Weighted Anderson clusters for the spin-½ Heisenberg polyacene strip

Each cell n ∈ ℤ has spins aₙ, bₙ, cₙ and dₙ of length ½ (ħ = 1), and

H = Σₙ [aₙ·cₙ + bₙ·dₙ + cₙ·aₙ₊₁ + dₙ·bₙ₊₁ − 0.5 aₙ·bₙ].

Bound the ground-state energy per cell, e, by sharing each coupling among its copies in a finite cluster, equally and then optimally.

Gaps and percentage ranges come from the printed, rounded bounds, and the ranges are rounded outwards (lower ends down, upper ends up).

If the translates of K add up to H, then e is at least K's lowest level. All bounds are verified and rounded outwards. On the consecutive sites c₁, d₁, a₂, b₂, c₂, d₂ (written c₁…d₂), equal shares give

K = a₂·c₂ + b₂·d₂ + c₁·a₂ + d₁·b₂ − (1/2) a₂·b₂.

The sectors of K begin at −1.976 for total spin 0 (5 multiplets), −2.0304 for 1 (9), −0.625 for 2 (5) and 0.875 for 3 (1). The lowest is a root of 512λ³ + 704λ² − 1000λ − 647. So e ≥ −2.031.

On a₁…a₃, equal shares give

K = (1/2) (a₁·c₁ + a₂·c₂ + b₁·d₁ + b₂·d₂ + c₁·a₂ + c₂·a₃) + d₁·b₂ − (1/4) (a₁·b₁ + a₂·b₂).

The sectors of K begin at −2.001 for total spin ½ (42 multiplets), −1.823 for 3/2 (48), −1.279 for 5/2 (27), −0.385 for 7/2 (8) and 0.875 for 9/2 (1). So e ≥ −2.001.

The lowest multiplet has ⟨a₁·c₁⟩ = −0.55 and ⟨a₂·c₂⟩ = −0.36; ⟨b₁·d₁⟩ = −0.471 and ⟨b₂·d₂⟩ = −0.474; ⟨c₁·a₂⟩ = −0.40 and ⟨c₂·a₃⟩ = −0.60; ⟨a₁·b₁⟩ = 0.144 and ⟨a₂·b₂⟩ = 0.103. To first order, moving part of a positive coupling to a copy with a higher mean, or of a negative coupling to a copy with a lower mean, raises the level, though the joint optimum need not follow this for every copy. Optimizing and rounding gives

K = 0.25 a₁·c₁ + 0.75 a₂·c₂ + 0.25 b₁·d₁ + 0.75 b₂·d₂ + 0.75 c₁·a₂ + 0.25 c₂·a₃ + d₁·b₂ − 0.5 a₂·b₂.

The sectors of K begin at −1.964 for total spin ½, −1.820 for 3/2, −1.565 for 5/2, −0.423 for 7/2 and 0.875 for 9/2. So e ≥ −1.964. This cluster's −1.961 in the table below uses the shares before rounding.

Matrix-product states of bond dimension χ give e ≤ −1.436 (χ = 2), −1.768 (χ = 4), −1.794 (χ = 8), −1.809 (χ = 16), −1.812 (χ = 32) and −1.813 (χ = 48). For 13 of the 32 clusters tried, picked by their results, the table has the lower bound with equal shares, that level's total spin, and the bound with optimized shares. A gap is the distance to −1.813 as a fraction of |e| ≈ 1.813.

cluster | spins | states | equal shares | total spin | gap | optimized | gap | time
c₁…d₂ | 6 | 64 | −2.031 | 1 | 12% | −2.031 | 12% | 0.01 s
b₁…d₂ | 7 | 128 | −2.024 | ½ | 12% | −2.023 | 12% | 0.03 s
a₁…d₂ | 8 | 256 | −2.032 | 0 | 12% | −2.021 | 11% | 0.03 s
a₁…a₃ | 9 | 512 | −2.001 | ½ | 10% | −1.961 | 8.2% | 0.04 s
a₁…b₃ | 10 | 1024 | −1.978 | 1 | 9.1% | −1.904 | 5.0% | 0.07 s
b₁…c₃ | 10 | 1024 | −1.999 | 0 | 10% | −1.920 | 5.9% | 0.07 s
c₁…d₃ | 10 | 1024 | −1.958 | 1 | 8.0% | −1.903 | 5.0% | 0.04 s
d₁…a₄ | 10 | 1024 | −1.999 | 0 | 10% | −1.920 | 5.9% | 0.07 s
b₁…d₃ | 11 | 2048 | −1.948 | ½ | 7.4% | −1.899 | 4.7% | 0.1 s
a₁…d₃ | 12 | 4096 | −1.943 | 0 | 7.2% | −1.897 | 4.6% | 0.2 s
a₁…a₄ | 13 | 8192 | −1.939 | ½ | 6.9% | −1.878 | 3.6% | 0.4 s
c₁…d₄ | 14 | 16384 | −1.922 | 1 | 6.0% | −1.861 | 2.6% | 0.6 s
a₁…b₄ | 14 | 16384 | −1.936 | 1 | 6.8% | −1.859 | 2.5% | 0.6 s

So −1.859 ≤ e ≤ −1.813. The lower bound comes from the row a₁…b₄, by a separate certificate that is not printed. Optimized, c₁…d₃ already beats the −1.922 of 14 spins with equal shares. On b₁…d₃ optimizing gains 0.049. With the rest kept equal, reweighting aₙ·cₙ, bₙ·dₙ, cₙ·aₙ₊₁ and dₙ·bₙ₊₁ alone recovers 99.7% of the unrounded gain; aₙ·bₙ alone, 0.3% (separate gains need not add up).

On a₁…b₄, the rounded shares below, listed from left to right, prove e ≥ −1.862. This cluster's −1.859 in the table above uses the shares before rounding. At the optimum, some state of the lowest level gives all copies of a term one mean. The means are uncertified.

term | copies' means at equal shares | new shares | common mean at the optimum | trial state
aₙ·cₙ | −0.60, −0.46, −0.35 | 0.13, 0.51, 0.36 | −0.451 | −0.437
bₙ·dₙ | −0.60, −0.46, −0.35 | 0.13, 0.51, 0.36 | −0.451 | −0.437
cₙ·aₙ₊₁ | −0.35, −0.46, −0.60 | 0.36, 0.51, 0.13 | −0.451 | −0.437
dₙ·bₙ₊₁ | −0.35, −0.46, −0.60 | 0.36, 0.51, 0.13 | −0.451 | −0.437
aₙ·bₙ | 0.11, 0.12, 0.12, 0.11 | 0.03, −0.28, −0.28, 0.03 | 0.113 | 0.128

The classical energy is −1.125, so fluctuations deepen it by 61.1 to 65.3%. Linear spin-wave theory gives −1.7227, above [−1.859, −1.813].

With coupling J on aₙ·bₙ, the cluster a₁…a₃ has these rounded best shares. The upper bounds use χ ≤ 16.

J | equal-share bound | shares of aₙ·cₙ | bₙ·dₙ | cₙ·aₙ₊₁ | aₙ·bₙ | e ≥ | e ≤
−0.25 | −1.975 | 0.3, 0.7 | 0.3, 0.7 | 0.7, 0.3 | 0, −0.25 | −1.943 | −1.781
−0.75 | −2.036 | 0.25, 0.75 | 0.25, 0.75 | 0.75, 0.25 | 0, −0.75 | −1.990 | −1.845
−1 | −2.076 | 0.25, 0.75 | 0.25, 0.75 | 0.75, 0.25 | 0, −1 | −2.023 | −1.885
−1.5 | −2.166 | 0.25, 0.75 | 0.25, 0.75 | 0.75, 0.25 | 0, −1.5 | −2.104 | −1.977